Counting the levels of the tanh-regularized Coulomb potential

In the continuum in three dimensions, H = −½∇² + V(r) in atomic units, with V(r) = −tanh(0.02r)/r. For E = −0.007, −0.009 and −0.012, limit the number N(ℓ) of levels below E with angular momentum ℓ, and the total Σ(2ℓ + 1)N(ℓ).

Limits and their constants are rounded outwards to the digits shown (lower ones down, upper ones up), before being turned into whole counts. The tables' limits and the percentages come from the printed numbers.

In t = ln r, N(ℓ) counts the levels of −d²/dt² − q below −λ², where λ = ℓ + ½ and q = r²(E − V)/0.5. At E = −0.007, q = 2r tanh(0.02r) − 0.014r², which peaks at r ≈ 83 and vanishes at 142. As q ≤ 57.98 ≤ 8.5², only ℓ ≤ 7 can count (Hardy). Each nodal interval needs its own share of ∫q₊^p dt, where q₊ = max(q, 0) (Bargmann for p = 1, otherwise Glaser–Martin–Grosse–Thirring):
∫q₊ dt ≈ 73.878, times 1/2, gives N ≤ 36.94/λ
∫q₊² dt ≈ 2981.8, times 3/16, gives N ≤ 559.1/λ³
∫q₊⁴ dt ≈ 7070250, times 945/8192, gives N ≤ 815600/λ⁷
∫√q₊ dt ≈ 14.411, times 2/π, gives N ≤ 9.18, as V is monotonic (Calogero–Cohn)
Solvable wells in t, with y ∝ r^b, give both limits. Morse's c + A(2y − y²) has ⌈(√A − √(λ² − c))/|b| − ½⌉ levels. Pöschl and Teller's c + Ay/(1 + y)² has ⌈(√(A + b²/4) − 2√(λ² − c))/b − ½⌉ levels. A negative count means none. Interval arithmetic proves:
(a) Aimed at ℓ = 5, y = (r/83)^(5/4) allows q ≥ −18.15 + 76(2y − y²), so N ≥ ⌈6.474 − 4√(λ² + 18.15)/5⌉.
(b) Aimed at ℓ = 0, y = (r/87)^(3/2) allows q ≥ −2.52 + 58(2y − y²), so N ≥ ⌈4.577 − 2√(λ² + 2.52)/3⌉.
(c) Aimed at ℓ = 5, y = (r/76)⁴ allows q ≤ 18.58 + 184y/(1 + y)², so N ≤ ⌈2.928 − √(λ² − 18.58)/2⌉ for λ² > 18.58.
(d) Aimed at ℓ = 0, y = (r/64)^(5/2) allows q ≤ 0.17 + 288y/(1 + y)², so N ≤ ⌈6.307 − 4√(λ² − 0.17)/5⌉.
The table has the three integral limits that depend on λ, which are to be rounded down, and the lettered ones, which are to be rounded up. Then come the range that all the limits prove, Calogero and Cohn's included, and the true N from a validated node count.
ℓ | p=1 | p=2 | p=4 | (a) | (b) | (c) | (d) | proved | N
0 | 73.9 | 4480 | 105000000 | 3.04 | 3.46 | none | 6.09 | 4–7 | 4
1 | 24.7 | 166 | 47800 | 2.86 | 3.12 | none | 5.16 | 4–6 | 4
2 | 14.8 | 35.8 | 1340 | 2.52 | 2.60 | none | 4.34 | 3–5 | 3
3 | 10.6 | 13.1 | 127 | 2.06 | 2.01 | none | 3.53 | 3–4 | 3
4 | 8.21 | 6.14 | 21.9 | 1.51 | 1.39 | 2.29 | 2.73 | 2–3 | 2
5 | 6.72 | 3.37 | 5.36 | 0.90 | 0.76 | 1.22 | 1.92 | 1–2 | 1
6 | 5.69 | 2.04 | 1.67 | 0.25 | 0.11 | 0.50 | 1.12 | 1 | 1
7 | 4.93 | 1.33 | 0.62 | −0.43 | −0.54 | −0.14 | 0.32 | 0 | 0
The total, 94, is bracketed by 4 + 12 + 15 + 21 + 18 + 11 + 13 = 94 and 7 + 18 + 25 + 28 + 27 + 22 + 13 = 140. For ℓ ≤ 7, Bargmann alone allows 548, and all the integrals 244. Numerically, as λ rises from ½, N drops at λ ≈ 2.07, 3.80, 5.40 and 6.90. These have Σλ ≈ 18.17 and Σλ³ ≈ 549.7, which are 49% and 98% of their Lieb–Thirring limits, 36.94 and 559.1.

At E = −0.009, q = 2r tanh(0.02r) − 0.018r², which peaks at r ≈ 66 and vanishes at 108. As q ≤ 36.02 ≤ 6.5², only ℓ ≤ 5 can count. The integrals are about 43.031, 1067.25, 969470 and 10.801, so N ≤ 21.52/λ, 200.2/λ³, 111900/λ⁷ and 6.88.
(a) Aimed at ℓ = 4, y = (r/66)^(5/4) allows q ≥ −16.47 + 52(2y − y²), so N ≥ ⌈5.268 − 4√(λ² + 16.47)/5⌉.
(b) Aimed at ℓ = 0, y = (r/66)^(3/2) allows q ≥ −2.41 + 34(2y − y²), so N ≥ ⌈3.387 − 2√(λ² + 2.41)/3⌉.
(c) Aimed at ℓ = 4, y = (r/62)⁴ allows q ≤ 11.28 + 108y/(1 + y)², so N ≤ ⌈2.146 − √(λ² − 11.28)/2⌉ for λ² > 11.28.
(d) Aimed at ℓ = 0, y = (r/55)^(5/2) allows q ≤ 0.17 + 160y/(1 + y)², so N ≤ ⌈4.5843 − 4√(λ² − 0.17)/5⌉.
ℓ | p=1 | p=2 | p=4 | (a) | (b) | (c) | (d) | proved | N
0 | 43.1 | 1610 | 14400000 | 1.99 | 2.29 | none | 4.36 | 3–5 | 3
1 | 14.4 | 59.4 | 6550 | 1.80 | 1.94 | none | 3.44 | 2–4 | 3
2 | 8.61 | 12.9 | 184 | 1.45 | 1.42 | none | 2.62 | 2–3 | 2
3 | 6.15 | 4.67 | 17.4 | 0.98 | 0.83 | 1.66 | 1.81 | 1–2 | 2
4 | 4.79 | 2.20 | 2.995 | 0.42 | 0.21 | 0.65 | 0.9995 | 1 | 1
5 | 3.92 | 1.21 | 0.74 | −0.21 | −0.43 | −0.03 | 0.20 | 0 | 0
The total, 45, is bracketed by 3 + 6 + 10 + 7 + 9 = 35 and 5 + 12 + 15 + 14 + 9 = 55.

At E = −0.012, q = 2r tanh(0.02r) − 0.024r², which peaks at r ≈ 49 and vanishes at 75.6. As q ≤ 16.18 ≤ 4.5², only ℓ ≤ 3 can count. The integrals are about 18.047, 198.68, 36139 and 6.8653, so N ≤ 9.024/λ, 37.26/λ³, 4169/λ⁷ and 4.38.
(a) Aimed at ℓ = 2, y = (r/49)^(3/2) allows q ≥ −3.24 + 19(2y − y²), so N ≥ ⌈2.405 − 2√(λ² + 3.24)/3⌉.
(b) Aimed at ℓ = 0, y = (r/49)² allows q ≥ 16(2y − y²), so N ≥ ⌈1.500 − λ/2⌉.
(c) Aimed at ℓ = 2, y = (r/44)⁴ allows q ≤ 3.3 + 60y/(1 + y)², so N ≤ ⌈1.500 − √(λ² − 3.3)/2⌉ for λ² > 3.3.
(d) Aimed at ℓ = 0, y = (r/43)^(5/2) allows q ≤ 0.09 + 68y/(1 + y)², so N ≤ ⌈2.837 − 4√(λ² − 0.09)/5⌉.
ℓ | p=1 | p=2 | p=4 | (a) | (b) | (c) | (d) | proved | N
0 | 18.1 | 299 | 534000 | 1.15 | 1.25 | none | 2.52 | 2–3 | 2
1 | 6.02 | 11.1 | 245 | 0.84 | 0.75 | none | 1.67 | 1–2 | 1
2 | 3.61 | 2.39 | 6.84 | 0.35 | 0.25 | 0.65 | 0.86 | 1 | 1
3 | 2.58 | 0.87 | 0.65 | −0.22 | −0.25 | 0.01 | 0.05 | 0 | 0
The total, 10, is bracketed by 2 + 3 + 5 = 10 and 3 + 6 + 5 = 14.